Raising a lower bound with T1 and T2 operators, a few at a time: one C–N σ and one π bond of cyanic acid with its O–C–N angle at 155°

Cyanic acid (CHNO, SMILES OC#N), with its O–C–N angle set to 155°. Bond lengths in Å: C–N 1.14. We keep 4 electrons in 4 atom-centred combinations of RHF/cc-pVDZ orbitals, and freeze the other 18. They are 1 = sp(C→N), 2 = sp(N→C), 3 = p(C), 4 = p(N).

Let a_p and b_p remove an up and a down electron from orbital p, and E_pq = a_p†a_q + b_p†b_q. Then H = Σ h_pq E_pq + ½ Σ (pq|rs) (E_pq E_rs − δ_qr E_ps) is defined by these rounded integrals, with h_pq = h_qp and (pq|rs) = (qp|rs) = (rs|pq). Any others are set to zero. That can drop small repulsion integrals, apart from their mean field, which we add to h. With that and the rounding, this H is only a model of the active space. Energies are in millihartree.
h11 = −2088, h22 = −2409, h33 = −1854, h44 = −2021, h12 = −929, h13 = 47, h14 = −3, h23 = −50, h24 = −18, h34 = −208
(11|11) = 828, (11|22) = 636, (11|33) = 642, (11|44) = 480, (22|22) = 1044, (22|33) = 466, (22|44) = 760, (33|33) = 652, (33|44) = 383, (44|44) = 738
(12|12) = 18, (13|13) = 90, (14|14) = 6, (23|23) = 6, (24|24) = 99, (34|34) = 7
(11|12) = 34, (11|13) = 5, (11|23) = 8, (11|34) = 4, (22|12) = 16, (22|13) = 3, (22|14) = 3, (22|23) = 27, (33|12) = 10, (33|13) = −23, (33|14) = −3, (33|23) = −5, (33|24) = −4, (33|34) = −6, (44|12) = −3, (44|13) = 2, (44|14) = 5, (44|23) = 18, (44|24) = 5, (44|34) = −8
(12|13) = 2, (12|23) = 2, (12|34) = 7, (13|14) = 13, (13|23) = 7, (13|24) = 31, (14|23) = 4, (14|24) = 8, (23|24) = 9, (23|34) = 2, (24|34) = 3

E₀ is the lowest energy of this finite-basis H for 4 electrons with total spin 0. ⟨H⟩ is linear in the moments γ_pq = ⟨E_pq⟩ and Γ(pq|rs) = ⟨E_pq E_rs⟩ − δ_qr γ_ps, the spin-free one- and two-electron reduced density matrices (RDMs). As H is real, we can take the state to be real, with γ_pq = γ_qp and Γ(pq|rs) = Γ(rs|pq) = Γ(qp|sr). Minimizing ⟨H⟩ over all values of the moments that meet a chosen set of necessary conditions is a semidefinite program, and gives a lower bound (the variational 2-RDM method, or bootstrap).

Our operators are the excitations E_pq, the triplet excitations M_pq = √6 b_p†a_q, the singlet pairs S_pq = b_q a_p + b_p a_q, the triplet pairs T_pq = √6 a_q a_p, the hole pairs S† and T†, and c_p = √2 a_p and c†. The square roots only clear fractions. Averaging a state over all directions of its spin leaves γ and Γ unchanged, so we always do so, for trial states too. Then γ and Γ determine the averages of our operators' products, through ⟨a_p†a_q⟩ = γ_pq/2, ⟨a_p†b_r†b_s a_q⟩ = [2Γ(pq|rs) + Γ(ps|rq)]/6 and ⟨a_p†a_r†a_s a_q⟩ = [Γ(pq|rs) − Γ(ps|rq)]/6, and the same with a and b exchanged.

The N-representability conditions that we impose are:
- Sum rules, two for the number of electrons and one for the total spin: Σ γ_pp = 4, Σ_r Γ(pq|rr) = 3γ_pq and Σ_r Γ(pr|rq) = 0.
- The square O†O has ⟨O†O⟩ ≥ 0 for every real combination O of the operators in a chosen basis, so that their moment matrix ⟨A†B⟩ is positive semidefinite. It has a block for each type of operator, and the constant 1 counts as type E. Complete blocks give the P (S, T), Q (S†, T†) and G (E, M) conditions.

For a cubic operator O, the three-body terms cancel in the anticommutator {O†, O} = O†O + OO†, which we take as its square. So ⟨{O†, O}⟩ ≥ 0 is one more condition on the same moments (Erdahl). Cubic operators in the basis get blocks of their own, with entries ⟨{A†, B}⟩. The blocks Ec and Ma hold the products E_pq c_r (spin 1/2) and M_pq a_r (spin 3/2), and if complete they give the T2 condition. Sc and Ta hold S_pq c_r (spin 1/2) and T_pq a_r (spin 3/2), and give T1. Not all are independent, as S_pq c_r + S_qr c_p + S_rp c_q = 0.

This H is small enough to diagonalize, so we do that first. To make a trial state, we take the main kets of the exact lowest state, and optimize and round their amplitudes. This trial state, which we don't normalize, gives an upper bound. In its kets, pq creates the singlet pair a_p†b_q† + a_q†b_p†, and pp creates a_p†b_p†.
ψ = 500|12 34⟩ + 479|22 34⟩ + 416|11 34⟩ + 404|22 33⟩ + 362|11 44⟩ + 358|12 44⟩ + 348|12 33⟩ + 302|22 44⟩ + 253|11 33⟩ + 29|13 24⟩ + 27|11 24⟩ − 27|23 44⟩ − 25|13 44⟩ − 25|14 22⟩ + 22|11 23⟩ − 22|13 22⟩ − 20|11 22⟩ + 19|24 33⟩ − 15|33 44⟩ + 14|14 33⟩
Its energy is U ≈ −7088.057, and its correlation energy, counted from the determinant of its most occupied natural orbitals, is 45. The orbitals hold 0.94, 1.06, 1.00 and 1.00 electrons. By the gap we mean U minus the lower bound, and by a gain or loss a rise or fall of the lower bound. We also use E₀ to judge our progress and decide when to stop.

We start with every linear and quadratic operator in the basis. The bound is then −7088.799.

At each step we look for single operators or small groups that would rule out the current minimizer, and shortlist them, mainly by cheap estimates that use ψ. We try each candidate by solving again, and keep the one that raises the bound most per operator. Those that we show or work through are picked afterwards: the winner, and a sample that favours large gains and violations. Choices are made before rounding, and ties or very near ties are broken arbitrarily. Gains, losses and computed bounds follow from the rounded gaps, so a very small gain or loss shows as zero. Moments, matrix entries, weights and other diagnostics are each rounded from unrounded values, so they can disagree in the last digits, or show as zero when small. Numbers are computed in floating point unless they are called proved. Proved bounds are rounded outwards, and the windows between them come from the printed numbers, as do percentages. By the minimizer we mean the optimal moments, taken near their analytic centre if they aren't unique.

The dual solution is a certificate: it writes ⟨H⟩ as the bound plus nonnegative terms, such as weighted squares. A term's slack is its value in ψ, so the slacks add up to the gap and show where the bound, or ψ, falls short. In a tight certificate, an operator's square can therefore have a large weight only if the operator nearly annihilates ψ. A certificate's split into squares isn't unique, so squares that we quote in different places can come from different splits.

Step 1. The gap is 0.742. We try 23 candidates, and show 6.
Slack in each block or other part of the certificate, leaving out any that rounds to zero: E 0.60, M 0.04, S 0.01, S† 0.01, T 0.04, T† 0.04.
Terms with most slack, taking at most one from each block: the square of E44 + 0.9 E22 + 0.32 E34 − 2.04 + … with weight 373 has 0.23.
Gains from some candidates: M11a4, M31a2 and M33a4 → 0.088; M31a2 and M33a4 → 0.025; M41a2, M42a4 and M43a4 → 0.071; S13c2, S23c1 and S33c4 → 0.088; S24c1, S44c2 and S44c3 → 0.027; S33c2, S34c1 and S44c1 → 0.036.
A larger group can help where its members can't. So when progress is slow, we may also add many of a block's operators at once, and repeatedly drop those that the certificate needs least. Of the groups along the way that are small enough for one step (never over 14) and keep over 15% of the gain that the pruning starts with, we take the one that gains most per operator. Blocks that are hardly violated or lack fewer than four operators are left out. A dash means that the operators added gain too little to be worth pruning, or that pruning left no such group.
block | lowest eigenvalue if complete | missing operators | gain from all | group left by pruning | its gain | per operator
Ec | −0.0047 | 64 | 0.739 | – | – | –
Ma | −0.0061 | 24 | 0.617 | M11a4, M12a3, M13a4, M21a4, M22a3, M23a4, M31a3, M31a4, M32a4, M33a4, M41a3, M42a3, M43a4 | 0.574 | 0.044
Sc | −0.0074 | 24 | 0.617 | S11c2, S11c4, S13c2, S14c3, S22c1, S22c3, S23c1, S33c1, S33c2, S44c1, S44c2 | 0.498 | 0.045
We keep S11c2, S11c4, S13c2, S14c3, S22c1, S22c3, S23c1, S33c1, S33c2, S44c1 and S44c2.

If a square averages to −v at the minimizer, forcing it up to zero should raise the bound by about kv²/2, where k is its stiffness. A new operator often gains more than that, since it allows other squares too. One extra solve gives the stiffness of every square: 1/k = gᵀ(∇²Φ)⁻¹g, where g is the gradient of that average with respect to the independent moments, and Φ = −μ Σ log det is the interior-point solver's barrier, summed over the blocks and scalar inequalities, at the central path's point with μ = gap/200.

Step 2. The gap is 0.244. We try 22 candidates, and show 8.
Slack by part: E 0.143, M 0.028, S 0.009, S† 0.025, T 0.008, T† 0.008, Sc 0.023.
(a) The minimizer has Γ(33|33) = 0.3460 (0.3478 in ψ). For A = S33c4, B = S13c2 and C = S23c1,
⟨{A†, A}⟩ = 8 − 8γ33 − 4γ44 + 4Γ(33|33) + 4Γ(33|44) = 0.00594
⟨{A†, B}⟩ = 2Γ(13|24) = 0.01624, ⟨{B†, B}⟩ = 4 − 2γ11 − 2γ22 − 2γ33 + Γ(11|22) + 2Γ(11|33) + 2Γ(13|31) + Γ(22|33) = 0.4783
⟨{A†, C}⟩ = 2Γ(14|23) = 0.02959, ⟨{B†, C}⟩ = −2 + γ11 + γ22 + γ33 − Γ(11|33) + Γ(12|21) − Γ(13|31) − Γ(22|33) − Γ(23|32) = 0.5274, ⟨{C†, C}⟩ = 4 − 2γ11 − 2γ22 − 2γ33 + Γ(11|22) + Γ(11|33) + 2Γ(22|33) + 2Γ(23|32) = 0.6040
So O = A + 0.51B − 0.5C has ⟨{O†, O}⟩ = −0.00065, against 0.00037 in ψ.
Adding S33c4 would give the enlarged matrix the lowest eigenvalue −0.00077, whose eigenvector's square has stiffness 220000, which suggests a gain of 0.065. It gains 0.059.
(b) For A = S24c1, B = S14c2, C = S22c3 and D = S44c2,
⟨{A†, A}⟩ = 4 − 2γ11 − 2γ22 − 2γ44 + Γ(11|22) + Γ(11|44) + 2Γ(22|44) + 2Γ(24|42) = 0.4765
⟨{A†, B}⟩ = −2 + γ11 + γ22 + γ44 − Γ(11|44) + Γ(12|21) − Γ(14|41) − Γ(22|44) − Γ(24|42) = 0.5292, ⟨{B†, B}⟩ = 4 − 2γ11 − 2γ22 − 2γ44 + Γ(11|22) + 2Γ(11|44) + 2Γ(14|41) + Γ(22|44) = 0.6013
⟨{A†, C}⟩ = 2Γ(13|42) = −0.9698, ⟨{B†, C}⟩ = −2Γ(12|43) − 2Γ(13|42) = −1.0635, ⟨{C†, C}⟩ = 8 − 8γ22 − 4γ33 + 4Γ(22|22) + 4Γ(22|33) = 2.057
⟨{A†, D}⟩ = 2γ14 + 2Γ(12|24) − 2Γ(14|44) = 0.095, ⟨{B†, D}⟩ = −4γ14 + 2Γ(14|22) + 4Γ(14|44) = −0.014, ⟨{C†, D}⟩ = −4Γ(24|34) = −0.107, ⟨{D†, D}⟩ = 8 − 4γ22 − 8γ44 + 4Γ(22|44) + 4Γ(44|44) = 1.20
So O = A − 0.63B + 0.14C − 0.07D has ⟨{O†, O}⟩ = −0.0018, against 0.00052 in ψ.
Adding S14c2 and S24c1 would give eigenvalue −0.0017 and stiffness 40000, so we expect 0.058. They gain 0.069, and separately they gain 0.018 and 0.016.
Gains from other candidates: M31a2 and M33a4 → 0.013; S11c3 → 0.024; S14c2 → 0.018; S24c3 → 0.037; S34c1 → 0.043; S34c2 → 0.010.
We keep S33c4, which takes three electrons from p(C) and p(N).

Step 3. The gap is 0.185. We try 15 candidates, and show 8.
Terms with most slack: the square of E22 − 0.75 E21 + 0.65 E12 − 1 + … with weight 360 has 0.103; the square of M22 − 0.57 M21 + 0.54 M33 + 0.51 M12 + … with weight 192 has 0.025.
For A = S33c2, B = S34c1, C = S44c1 and D = S22c3,
⟨{A†, A}⟩ = 8 − 4γ22 − 8γ33 + 4Γ(22|33) + 4Γ(33|33) = 1.60853
⟨{A†, B}⟩ = 2Γ(12|43) = 2.036139, ⟨{B†, B}⟩ = 4 − 2γ11 − 2γ33 − 2γ44 + Γ(11|33) + Γ(11|44) + 2Γ(33|44) + 2Γ(34|43) = 2.58718
⟨{A†, C}⟩ = 0, ⟨{B†, C}⟩ = −4γ34 + 2Γ(11|34) + 4Γ(34|44) = −0.1128, ⟨{C†, C}⟩ = 8 − 4γ11 − 8γ44 + 4Γ(11|44) + 4Γ(44|44) = 1.609
⟨{A†, D}⟩ = 4γ23 − 4Γ(22|23) − 4Γ(23|33) = 0.0109, ⟨{B†, D}⟩ = −2Γ(12|42) = −0.0518, ⟨{C†, D}⟩ = 0, ⟨{D†, D}⟩ = 8 − 8γ22 − 4γ33 + 4Γ(22|22) + 4Γ(22|33) = 2.06
So O = A − 0.79B − 0.055C − 0.025D has ⟨{O†, O}⟩ = −0.00015, against 0.00028 in ψ.
Adding S34c1 would give eigenvalue −0.00026 and stiffness 220000, so we expect 0.007. It gains 0.012.
Other candidates:
add | lowest eigenvector of the enlarged matrix | eigenvalue −v | eigenvector's square in ψ | k | kv²/2 | gain
M31a4, M32a3, M42a3 | 0.8 M31a4 − 0.6 M32a3 − 0.04 M42a3 | −0.000047 | 0.00026 | 200000 | <0.001 | 0.000
S12c4 | 0.8 S11c2 + 0.5 S22c1 − 0.1 S33c4 − 0.04 S12c4 + … | −0.00017 | 0.000025 | 310000 | 0.004 | 0.004
S13c4 | 0.7 S13c4 + 0.6 S33c2 + 0.3 S14c3 + 0.2 S33c4 + … | −0.00024 | 0.000047 | 310000 | 0.009 | 0.012
S22c4 | 0.7 S11c2 + 0.4 S13c2 + 0.3 S11c4 − 0.2 S22c4 + … | −0.00016 | 0.000036 | 200000 | 0.003 | 0.008
S23c4 | 0.5 S23c4 + 0.5 S44c1 − 0.5 S13c2 + 0.3 S23c1 + … | −0.00053 | 0.000023 | 120000 | 0.017 | 0.024
S24c3 | 0.7 S24c3 + 0.3 S33c2 + 0.3 S44c1 + 0.3 S14c3 + … | −0.00069 | 0.000046 | 39000 | 0.009 | 0.029
S34c2 | 0.6 S44c1 − 0.5 S34c2 − 0.4 S13c2 + 0.3 S23c1 + … | −0.00074 | 0.000015 | 59000 | 0.016 | 0.026
We keep S24c3, which takes three electrons from sp(N→C), p(C) and p(N). To see why S24c3 and S44c1 go together, note that S24c3|22 34⟩ = −0.5 S44c1|12 44⟩. These kets have amplitudes 479 and 358 in ψ, so they cancel in S24c3 + 0.67 S44c1. Its square averages to 0.012 in ψ, against 0.59 for S24c3 alone. The new certificate has S24c3 in the square of S24c3 − 0.6 S13c2 − 0.56 S33c4 + 0.39 S44c1 + …, with weight 39, and its cross terms with S24c3 supply all of the coefficient 62 of Γ(13|42) in ⟨H⟩.

Step 4. The gap is 0.156. We try 14 candidates, and show 7.
add | eigenvector | −v | in ψ | k | kv²/2 | gain
S11c3 | 0.6 S24c3 − 0.5 S11c2 + 0.3 S33c4 − 0.09 S11c3 + … | −0.00027 | 0.000008 | 280000 | 0.010 | 0.008
S11c3, S12c4, S44c3 | 0.6 S33c4 + 0.5 S22c3 − 0.3 S44c3 − 0.3 S11c3 + … | −0.00045 | 0.000002 | 60000 | 0.006 | 0.010
S12c4 | 0.6 S24c3 − 0.6 S11c2 − 0.4 S22c1 + 0.05 S12c4 + … | −0.00022 | 0.000006 | 380000 | 0.009 | 0.007
S13c4 | 0.6 S13c4 + 0.5 S22c1 + 0.3 S33c2 − 0.3 S24c3 + … | −0.00014 | 0.000014 | 410000 | 0.004 | 0.012
S14c2 | 0.6 S24c3 − 0.5 S11c2 − 0.4 S22c1 − 0.07 S14c2 + … | −0.00021 | 0.000006 | 400000 | 0.009 | 0.007
S22c4, S44c3 | 0.6 S44c3 − 0.4 S11c4 + 0.3 S22c4 − 0.3 S24c3 + … | −0.00039 | 0.000004 | 63000 | 0.005 | 0.009
S44c3 | 0.6 S24c3 − 0.5 S11c2 − 0.4 S44c3 − 0.3 S22c1 + … | −0.00023 | 0.000003 | 240000 | 0.006 | 0.007
We keep S13c4, which takes three electrons from sp(C→N), p(C) and p(N). Note that S13c4|11 34⟩ = −0.5 S44c2|12 44⟩. These kets have amplitudes 416 and 358 in ψ, so they cancel in S13c4 + 0.58 S44c2. Its square averages to 0.033 in ψ, against 0.59 for S13c4 alone. The new certificate has S13c4 in the square of S13c4 − 0.94 S24c3 + 0.62 S22c1 + 0.33 S44c2 − 0.33 S33c1 − 0.32 S44c1 + …, with weight 61, and its cross terms with S13c4 supply −158 of the coefficient −416 of γ34 in ⟨H⟩.

Step 5. The gap is 0.144. We try 11 candidates.
Slack by part: E 0.090, M 0.007, S 0.015, S† 0.025, Sc 0.007.
As a check, we then solve for each operator not yet in block Sc, with these gains: S11c3 → 0.008; S12c3 → 0.000; S12c4 → 0.005; S14c2 → 0.004; S22c4 → 0.002; S23c4 → 0.010; S24c1 → 0.006; S34c1 → 0.000; S34c2 → 0.010; S44c3 → 0.004.
The best of these is also the best of our candidates. We keep S23c4, which takes three electrons from sp(N→C), p(C) and p(N). Note that S23c4|12 34⟩ = −0.5 S44c1|11 44⟩ and S23c4|13 24⟩ = −0.5 S44c1|11 44⟩. In ψ, |12 34⟩, |13 24⟩ and |11 44⟩ have amplitudes 500, 29 and 362, so they cancel in S23c4 + 0.73 S44c1. Its square averages to 0.019 in ψ, against 0.72 for S23c4 alone. The new certificate has S23c4 in the square of S23c4 + 0.72 S44c1 − 0.34 S11c2 − 0.28 S24c3 + …, with weight 90, and its cross terms with S23c4 supply 51 of the coefficient 99 of Γ(24|42) in ⟨H⟩.

Step 6. The gap is 0.134. We try 10 candidates, and show 6.
Terms with most slack: the square of E22 − 0.74 E21 + 0.63 E12 − 0.96 + … with weight 395 has 0.087; the square of S24† + 0.95 S13† + 0.89 S23† + 0.83 S14† + … with weight 92 has 0.020.
add | eigenvector | −v | in ψ | k | kv²/2 | gain
S11c3 | 0.6 S22c1 − 0.4 S14c3 − 0.4 S24c3 + 0.07 S11c3 + … | −0.000054 | 0.0000037 | 710000 | 0.001 | 0.002
S11c3, S14c2, S24c1 | 0.6 S24c1 + 0.3 S22c3 − 0.3 S23c4 − 0.3 S22c1 + … | −0.00010 | 0.000004 | 520000 | 0.003 | 0.006
S11c3, S24c1 | 0.5 S22c1 − 0.4 S22c3 − 0.3 S24c1 − 0.3 S14c3 + … | −0.000085 | 0.0000034 | 310000 | 0.001 | 0.003
S14c2 | 0.6 S22c1 − 0.4 S14c3 − 0.4 S24c3 + 0.06 S14c2 + … | −0.000035 | 0.0000039 | 850000 | 0.001 | 0.001
S24c1 | 0.6 S22c1 + 0.4 S11c2 − 0.4 S14c3 + 0.1 S24c1 + … | −0.000038 | 0.0000025 | 1100000 | 0.001 | 0.001
S44c3 | 0.6 S24c3 − 0.4 S22c1 − 0.4 S44c3 − 0.3 S23c4 + … | −0.000050 | 0.0000048 | 320000 | <0.001 | 0.000
We keep S11c3, which takes three electrons from sp(C→N) and p(C).

Step 7. The gap is 0.132. We try 5 candidates.
Gains from some candidates: S12c4 → 0.001; S14c2 → 0.001; S22c4 → 0.001; S24c1 → 0.001; S44c3 → 0.000.
We again try pruning whole blocks.
block | lowest eigenvalue if complete | missing operators | gain from all | group left by pruning | its gain | per operator
Ec | −0.00067 | 64 | 0.129 | – | – | –
Ma | −0.000079 | 24 | 0.007 | M11a4, M12a3, M12a4, M13a4, M21a3, M21a4, M22a3, M31a4, M32a4, M33a4, M41a3, M42a3, M43a4 | 0.005 | 0.0004
Sc | −0.000089 | 8 | 0.007 | S14c2, S22c4, S24c1 | 0.006 | 0.0020
We keep S14c2, S22c4 and S24c1.

At step 6 we also tried adding many operators at once and pruning them, but got no better small group. With 19 operators added, the bound is −7088.183 and the gap is 0.126. We stop here, after trying one more step and undoing it, because its best candidate, S44c3, would gain only 0.001. Adding many operators at once and pruning them gives no better small group.

To judge what completing one block would gain, we can add up kv²/2 over the negative eigenvectors that it would have at the last minimizer:
block | lowest eigenvalue | Σ kv²/2 | gain
Ec | −0.00075 | 0.061 | 0.123
Ma | −0.000010 | <0.001 | 0.001
Sc | −0.000011 | <0.001 | 0.001
Ta | 0 | 0 | 0.000
Completing every cubic block would leave a gap of 0.003.

A cheaper search takes the candidate with the highest score per operator at each step, without trying the others. Let −v be the lowest eigenvalue that the candidate's block would have at the minimizer, and s the average in ψ of that eigenvector's square. To offset the factors √6, we divide the violations in blocks Ma and Ta by 1.5 before comparing them. From the same start, each score picks up to 13 operators, and stops sooner if it finds no candidate that fits. These are its picks, and the gap after each:
By the violation v: S13c2, S23c4, S33c1 and S44c1 → 0.670; S13c4 → 0.536; S22c1 → 0.515; S24c3 → 0.407; S33c4 → 0.347; S33c2 → 0.333; S34c1 → 0.296; S11c4 → 0.256; S23c1 → 0.209; S22c4 → 0.187.
By the relative violation v/(v + s): M31a2 and M33a4 → 0.717; M22a4 → 0.654; M12a3 → 0.615; M32a4 → 0.575; M11a2 → 0.540; M13a4 → 0.512; M22a3 → 0.503; M21a3 → 0.378; M23a4 → 0.368; M21a2 → 0.337; M41a2 → 0.327; M31a3 → 0.306.
By their product v²/(v + s): S13c2, S23c4, S33c1 and S44c1 → 0.670; S13c4 → 0.536; S22c1 → 0.515; S24c3 → 0.407; S33c4 → 0.347; S33c2 and S34c1 → 0.296; S11c4 → 0.256; S23c1 → 0.209; S22c4 → 0.187.
By the estimate kv²/2, capped at gap × v/(v + s): S13c2, S23c1 and S33c4 → 0.654; S11c4 → 0.615; S33c1 → 0.575; S22c4 → 0.491; S13c4 → 0.431; S34c2 and S44c1 → 0.304; S23c4 → 0.245; S24c1 → 0.219; S22c3 → 0.206; S14c2 → 0.185.
The search above, which also added many operators at once and pruned them, left 0.156 after 13 operators.

The sum-of-squares certificate for the conditions that we chose, rounded to rational numbers and verified in exact arithmetic, proves E₀ ≥ −7088.183. These are some of its main squares:
weight | operator | slack
372 | E22 − 0.72 E21 + 0.63 E12 − 1 + … | 0.085
319 | S12 − 0.58 S11 − 0.51 S22 − 0.13 S13 + … | 0.012
83 | S13c2 + 0.51 S11c4 + 0.41 S24c1 − 0.34 S23c1 + … | 0.0004
72 | S14c3 − 0.76 S22c1 − 0.66 S13c4 + 0.55 S33c2 + … | 0.0004
67 | S11c2 − 0.75 S23c4 + 0.51 S24c3 − 0.49 S44c1 + … | 0.0005
57 | S24c1 + 0.51 S22c3 + 0.44 S24c3 − 0.38 S14c2 + … | 0.0002
Note that S24c1|12 34⟩ = −0.5 S22c3|22 33⟩ and S24c1|13 24⟩ = S22c3|22 33⟩. In ψ, |12 34⟩, |13 24⟩ and |22 33⟩ have amplitudes 500, 29 and 404, so they cancel in S24c1 + 0.55 S22c3. Its square averages to 0.033 in ψ, against 0.48 for S24c1 alone.

With the trial state, we have proved −7088.183 ≤ E₀ ≤ −7088.057, a window of 0.126, or 0.28% of ψ's correlation energy. Our earlier diagonalization gave E₀ ≈ −7088.060, so the lower bound is off by 0.123 and the upper by 0.003.